Is there a gap in a chain of 4 species with biased exchange?

Each site of an infinite chain has the states |0⟩, |1⟩, |2⟩, |3⟩, and H = Σhᵢ, where hᵢ acts on 2 consecutive sites as P₁ + P₂ + P₃ + P₄ + P₅ + P₆, with orthogonal projectors on
P₁: |01⟩ − 2|10⟩
P₂: |02⟩ − 2|20⟩
P₃: |03⟩ − 2|30⟩
P₄: 2|12⟩ − 3|21⟩
P₅: |13⟩ − 2|31⟩
P₆: |23⟩ − 2|32⟩
Bound Δ, the infimum of the positive spectrum over all finite defects and domain walls between zero-energy states.

All bounds are rounded outwards (lower ones down, upper ones up). The factor after “at least” comes from the printed bounds, and is rounded down.

The moves conserve the counts N(1), N(2) and N(3). Up to period 3, the repeating patterns on which no term acts are 0, 1, 2 and 3.

Upper bounds. H maps a finite defect in such patterns only to other shapes and positions of it, and any positive level among these is at least Δ (z is the Bloch phase per step, tried at ±1). A search of hundreds of defects for low levels gave these examples:
- …000 1 000… only hops, in steps of 1. On it 5H = 5 − 2z − 2z⁻¹. At z = 1 this is 1/5.
- …111 2 111… only hops, in steps of 1. On it 13H = 13 − 6z − 6z⁻¹. At z = 1 this is 1/13.

On 3 sites, h₁+h₂ splits the strings on which it acts into connected classes:
001 010 100 (and 9 more with this spectrum): [[1,−2,0], [−2,5,−2], [0,−2,4]]/5, eigenvalues 0, 3/5, 7/5
012 021 102 120 201 210 (and 3 more with this spectrum): [[33,−30,−26,0,0,0], [−30,58,0,0,−26,0], [−26,0,65,−26,0,0], [0,0,−26,72,0,−30], [0,−26,0,0,65,−26], [0,0,0,−30,−26,97]]/65, eigenvalues 0, 3/5 (×2), 7/5 (×2), 2
112 121 211 (and 1 more with this spectrum): [[4,−6,0], [−6,13,−6], [0,−6,9]]/13, eigenvalues 0, 7/13, 19/13

Lower bounds. Let εₘ be the least nonzero level of m consecutive terms with open ends. Terms more than 1 apart commute, so their products are ≥ 0, and ‖h‖ ≤ 1. Squaring the block and adding its translates, as Knabe did, then gives Δ ≥ (mεₘ − 1)/(m − 1). A semidefinite program also finds a γ for which H² − γH splits into positive m-term pieces and positive distant products, so Δ ≥ γ.
m | largest matrix | εₘ ≥ | in the class of | Knabe | unknowns in the program | γ | seconds
2 | 6 | 7/13 | 112 | 1/13 | 6 | 1/13 | 0.06
3 | 24 | 0.3472 | 1112 | 0.0208 | – | not run | 0.02
4 | 60 | 0.2532 | 11112 | 0.00426 | – | not run | 0.06
5 | 180 | 0.2005 | 111112 | 0.000625 | – | not run | 0.3

A short certificate, checked exactly, is M = {h₁,h₂} + ΣᵢΣ_P aᵢ(P) Pᵢ ≥ 0, where h = ΣP:
projector | a₁, a₂ | 1 − Σa
P₁, P₂, P₃, P₅, P₆ | 1/2, 11/26 | 1/13
P₄ | 6/13, 6/13 | 1/13
The anticommutators have total weight 1 at distance 1, as in H², and farther terms commute and have products ≥ 0. So the translates of M add up to at most H² − (1/13)H, and Δ ≥ 1/13. On each class of connected states on which a term acts, M is
001 010 100 (and 9 more with this spectrum): [[55,−162,104], [−162,493,−338], [104,−338,260]]/650, characteristic polynomial x(32500x² − 40400x + 1407), eigenvalues 0, 0.0359, 1.21
012 021 102 120 201 210: eigenvalues 0, 0.0359, 0.0450, 1.21, 1.23, …
013 031 103 130 301 310 (and 1 more with this spectrum): [[172,−214,−234,104,104,0], [−214,493,104,0,−390,104], [−234,104,523,−370,0,104], [104,0,−370,493,104,−546], [104,−390,0,104,523,−526], [0,104,104,−546,−526,1312]]/650, characteristic polynomial x(13x − 38)(32500x² − 40400x + 1407)², eigenvalues 0, 0.0359 (×2), 1.21 (×2), 38/13
112 121 211 (and 1 more with this spectrum): [[24,−60,36], [−60,150,−90], [36,−90,54]]/169, eigenvalues 0 (×2), 228/169
123 132 213 231 312 321: eigenvalues 0, 0.0285, 0.0359, 1.19, 1.21, …

The certificate meets the last defect's level, so Δ = 1/13 exactly. The level ε₅ exceeds Δ by a factor of at least 2.6.